Lowest level of a polyomino of 18 squares with free, hard and attractive walls

· · A B · ·
· · C D E ·
· F G H I J
· K L M N ·
O P Q R · ·

In the union of these 18 unit squares, a particle has the energy ∫|∇ψ|² + ∮αψ², so that ∂ψ/∂n + αψ = 0 on the boundary. Here α = −1 along the top of O and the right of N; α = ∞ (hard, ψ = 0) along the top of E and the bottom of J; and α = 0 (free, or Neumann) on every other wall. Bound the lowest eigenvalue λ, in the continuum, and decide its sign. How does λ respond to a change of one wall?

Bounds are rounded outwards (lower ones down, upper ones up). Gaps come from the printed numbers.

Along a straight run of squares, the energy per unit probability is at least the lowest level of an interval with the same length and end coefficients.

direction | runs | length | α at the ends | level ≥
along x | AB | 2 | 0, 0 | 0
along x | CDE | 3 | 0, 0 | 0
along x | FGHIJ | 5 | 0, 0 | 0
along x | KLMN | 4 | −1, 0 | −1.002
along x | OPQR | 4 | 0, 0 | 0
along y | ACGLQ, BDHMR | 5 | 0, 0 | 0
along y | EIN | 3 | 0, ∞ | 0.274
along y | FKP | 3 | 0, 0 | 0
along y | J | 1 | 0, ∞ | 2.467
along y | O | 1 | −1, 0 | −1.440

No square's two runs are cheaper than O's, so slicing gives λ ≥ −1.44.

From above, try a piecewise bilinear ψ with these corner values:

 ·  ·  0  0  0  ·  ·
 ·  ·  1  0  0  0  ·
 ·  2  1  1  0  0  0
 ·  3  3  1  1  0  0
20  9  4  2  1  1  ·
10  9  5  2  2  ·  ·

Summed over A to R, ∫|∇ψ|² = (4 + 0 + 4 + 4 + 0 + 16 + 16 + 4 + 4 + 0 + 136 + 30 + 4 + 4 + 466 + 124 + 40 + 4)/6 = 430/3 and ∫ψ² = (4 + 0 + 22 + 4 + 0 + 190 + 88 + 22 + 4 + 0 + 874 + 240 + 58 + 22 + 5392 + 1702 + 400 + 112)/36 = 4567/18. The integral of ψ² is 662/3 where α = −1. So λ ≤ −1392/4567 ≤ −0.3047.

Hersch's method gives each shared edge its own number p, and adds p∫ψ² over that edge to the energy on one side and −p∫ψ² on the other, which changes nothing in total. Each square then separates into intervals with these Robin coefficients at their ends (α at walls), and λ is at least the lowest square's level. The table gives each interval's two coefficients and its ground state, with rounded constants and coordinates measured within the square, and adds up the exact levels, each rounded down.

square | x ends: ground state | y ends: ground state | level ≥
A | (0, 0.2): cos(0.433x) | (−0.6, 0): cosh(0.861(1−y)) | 0.187 − 0.742 = −0.555
B | (−0.2, 0): cosh(0.463(1−x)) | (−0.3, 0): cosh(0.577(1−y)) | −0.215 − 0.333 = −0.548
C | (0, 0.3): cos(0.522x) | (−0.8, 0.6): cosh(0.852(1−y) + 0.88) | 0.272 − 0.727 = −0.455
D | (−0.3, 0.9): sin(0.524(1−x) + 0.53) | (−0.8, 0.3): cosh(0.937(1−y) + 0.33) | 0.274 − 0.879 = −0.605
E | (−0.9, 0): cosh(1.12(1−x)) | (−0.7, ∞): sin(0.921(1−y)) | −1.247 + 0.847 = −0.400
F | (0, 0.5): cos(0.653x) | (−0.8, 0): cosh(1.03(1−y)) | 0.426 − 1.066 = −0.640
G | (−0.5, 0.5): exp(−0.5x) | (−0.6, 0.8): sinh(0.513(1−y) + 0.76) | −0.250 − 0.263 = −0.513
H | (−0.5, 0): cosh(0.772(1−x)) | (−0.4, 0.8): sin(0.266(1−y) + 0.32) | −0.596 + 0.070 = −0.526
I | (0, 1.6): cos(1.01x) | (−1.2, 0.7): cosh(1.26(1−y) + 0.63) | 1.016 − 1.580 = −0.564
J | (−1.6, 0): cosh(1.71(1−x)) | (∞, 0): sin(πy/2) | −2.920 + 2.467 = −0.453
K | (0, 0.7): cos(0.751x) | (−1, 0.8): cosh(1.03(1−y) + 1.0) | 0.563 − 1.067 = −0.504
L | (−0.7, 0.6): cosh(0.733(1−x) + 1.2) | (−0.4, 0.6): sinh(0.194(1−y) + 0.33) | −0.538 − 0.038 = −0.576
M | (−0.6, 0): cosh(0.861(1−x)) | (−0.2, 0.4): cos(0.335y + 0.54) | −0.742 + 0.112 = −0.630
N | (0, −1): cosh(1.20x) | (0, 1.2): cos(0.918y) | −1.440 + 0.842 = −0.598
O | (0, 1.1): cos(0.890x) | (0, −1): cosh(1.20y) | 0.792 − 1.440 = −0.648
P | (−1.1, 0.9): cosh(1.13(1−x) + 1.1) | (0, 1): cos(0.860y) | −1.269 + 0.740 = −0.529
Q | (−0.9, 0.6): cosh(0.963(1−x) + 0.73) | (0, 0.4): cos(0.593y) | −0.928 + 0.351 = −0.577
R | (−0.6, 0): cosh(0.861(1−x)) | (0, 0.2): cos(0.433y) | −0.742 + 0.187 = −0.555

Hence λ ≥ −0.648, set by O. Subdividing tightens this. Each row below uses the optimal p on its grid for the lower bound, and Rayleigh–Ritz with piecewise biquadratic functions for the upper one. The best trial state's kinetic energy is 0.853. Graded parts grow as 1:3:5:… from both ends.

parts per side | numbers p | functions | lower | upper | gap/kinetic energy | time
1 | 25 | 89 | −0.620 | −0.504 | 14% | 7 ms
2 equal | 122 | 323 | −0.572 | −0.521 | 6.0% | 20 ms
4 graded | 532 | 1223 | −0.544 | −0.529 | 1.8% | 40 ms
8 graded | 2216 | 4751 | −0.5352 | −0.5312 | 0.47% | 0.2 s
16 graded | 9040 | 18719 | −0.5326 | −0.5315 | 0.13% | 1.0 s

The attraction pulls λ below zero, which the bilinear trial state is the first to prove.

With a single wall changed, the same two methods give these enclosures of λ, for seven of the 16 walls.

wall | α | lower | upper
bottom of J | ∞ → 0 | −0.5352 | −0.5335
top of E | ∞ → 0 | −0.5337 | −0.5319
right of N | −1 → 0 | −0.5320 | −0.5303
top of O | −1 → 0 | −0.0039 | 0.0111
right of R | 0 → ∞ | −0.5272 | −0.5253
top of F | 0 → ∞ | −0.5244 | −0.5225
left of FK | 0 → ∞ | −0.246 | −0.198